29 particles with the Coulomb repulsion 1/r in a periodic 2D cell

29 identical classical particles lie in a periodic cell of area 29, which is a rhombus with cos γ = 1/4. They and their images interact by v(r) = 1/r, in a uniform neutralizing background. Enclose e₀, the least value of the energy per particle e.

Bounds, including those on the frustration, are rounded outwards (lower ones down, upper ones up) after allowing for numerical error, which can move even a round value. Gaps come from the printed bounds.

The edges are 5.473, 5.473, and the wave exp(2πik·x) with indices (n₁ n₂) has k² = q/56.158, where q = 2n₁² + 2n₂² − n₁n₂. Take Ewald's split v = s + w with s = erfc(√π r)/r, and let a hat denote the Fourier transform. Then e = b + ½ Σ s(r) + ½ Σ m ŵ(k). The first sum is over a particle's partners and images, averaged over particles, and the second over k ≠ 0, with m = |Σ exp(2πik·x)|²/841. The constant is b = [−ŝ(0) − w(0)]/2 = −2. Both sums are nonnegative, so e₀ ≥ −2.0001.

A Bravais lattice fits if its reciprocal basis has integer indices with determinant ±29. The best found are:
basis | q | first three r (partners) | ½ Σ s | ½ Σ m ŵ | e, at most
(5 −1) (4 5) | 57, 62 | 1.007 (2), 1.051 (2), 1.194 (2) | 0.02185 | 0.02185 | −1.95630
(5 3) (3 −4) | 53, 62 | 0.971 (2), 1.051 (2), 1.28 (2) | 0.02446 | 0.02446 | −1.95108
(5 2) (2 −5) | 48, 68 | 0.925 (2), 1.1 (2), 1.301 (2) | 0.0284 | 0.0284 | −1.9432
(1 5) (6 1) | 47, 68 | 0.915 (2), 1.1 (2), 1.348 (2) | 0.0298 | 0.0298 | −1.9404
None of 304 numerical descents beats the first.

Following Delsarte and Yudin, move a function g(x) = Σ g_k cos(2πk·x)/29 from the first sum to the second. Both stay nonnegative if g lies below s summed over images and g_k ≥ −ŵ(k), and the bound rises by [g₀ − g(0)]/2. Linear programs find g, and Taylor bounds on boxes prove the inequality. Gaps are relative to the 0.0437 between b and the upper bound. Unused waves have g_k = 0, so their ½ Σ m ŵ is dropped, which is listed for the best trial on the same scale. The relaxed (dual) optimum can give an unused wave an impossible m ≤ −0.002, and the first with k² < 5.5 is named.
q up to | waves | lower bound | gap | dropped | violated | seconds
18 | 30 | −1.9971 | 93% | 50% | m(2 −2) = −0.82 | 0.09
32 | 58 | −1.9851 | 66% | 50% | m(4 −1) = −0.34 | 0.2
62 | 102 | −1.9756 | 44% | 5.4% | m(6 −1) = −0.066 | 0.4
125 | 202 | −1.96048 | 9.6% | under 0.1% | m(6 −4) = −0.18 | 0.5
188 | 306 | −1.95975 | 7.9% | under 0.1% | m(10 1) = −0.041 | 0.6
282 | 464 | −1.95973 | 7.8% | under 0.1% | m(9 −6) = −0.014 | 0.5
So −1.95973 ≤ e₀ ≤ −1.95630.

Some waves of the best certificate, with m averaged over those related by symmetry (uncertified; 0 means zero within the solvers' tolerance):
indices | number | q | k | ŵ | ŵ + g_k | m, relaxed | m, trial
(1 0) | 4 | 2 | 0.189 | 3.37 | 3.39 | 0 | 0
(1 1) | 2 | 3 | 0.231 | 2.43 | 2.44 | 0 | 0
(1 −1) | 2 | 5 | 0.298 | 1.52 | 1.53 | 0 | 0
(3 −3) | 2 | 45 | 0.895 | 0.0278 | 0.00637 | 0 | 0
(5 1) | 4 | 47 | 0.915 | 0.0239 | 0.00486 | 0 | 0
(4 −2) | 4 | 48 | 0.925 | 0.0222 | 0.0039 | 0 | 0
(4 4) | 2 | 48 | 0.925 | 0.0222 | 0.00458 | 0 | 0
(5 2) | 4 | 48 | 0.925 | 0.0222 | 0.0027 | 0 | 0
(5 0) | 4 | 50 | 0.944 | 0.0191 | 0.0026 | 0 | 0
(5 3) | 4 | 53 | 0.971 | 0.0153 | 0 | 0.0058 | 0
(5 −1) | 4 | 57 | 1.007 | 0.0115 | 0 | 0.15 | 0.50
(4 −3) | 4 | 62 | 1.051 | 0.00804 | 0 | 0.18 | 0
(5 4) | 4 | 62 | 1.051 | 0.00804 | 0 | 0.35 | 0.50
(5 −2) | 4 | 68 | 1.100 | 0.00528 | 0 | 0.22 | 0
(6 1) | 4 | 68 | 1.100 | 0.00528 | 0 | 0.16 | 0
(6 2) | 4 | 68 | 1.100 | 0.00528 | 0 | 0.20 | 0
(6 0) | 4 | 72 | 1.132 | 0.00401 | 0 | 0.17 | 0
(6 3) | 4 | 72 | 1.132 | 0.00401 | 0 | 0.072 | 0
(5 5) | 2 | 75 | 1.156 | 0.00326 | 0.00018 | 0 | 0
(4 −4) | 2 | 80 | 1.194 | 0.00232 | 0.0011 | 0 | 0
(6 −1) | 4 | 80 | 1.194 | 0.00232 | 0.00055 | 0 | 0.50
Over all waves, and from unrounded values, the trial's ½ Σ (ŵ + g_k) m is 31% of the gap, with 16% from (6 −1), and its pairs' s − g is the rest.

The infinite triangular crystal has e = −1.960516. This cell provably frustrates it, by between 0.00078 and 0.0043 per particle.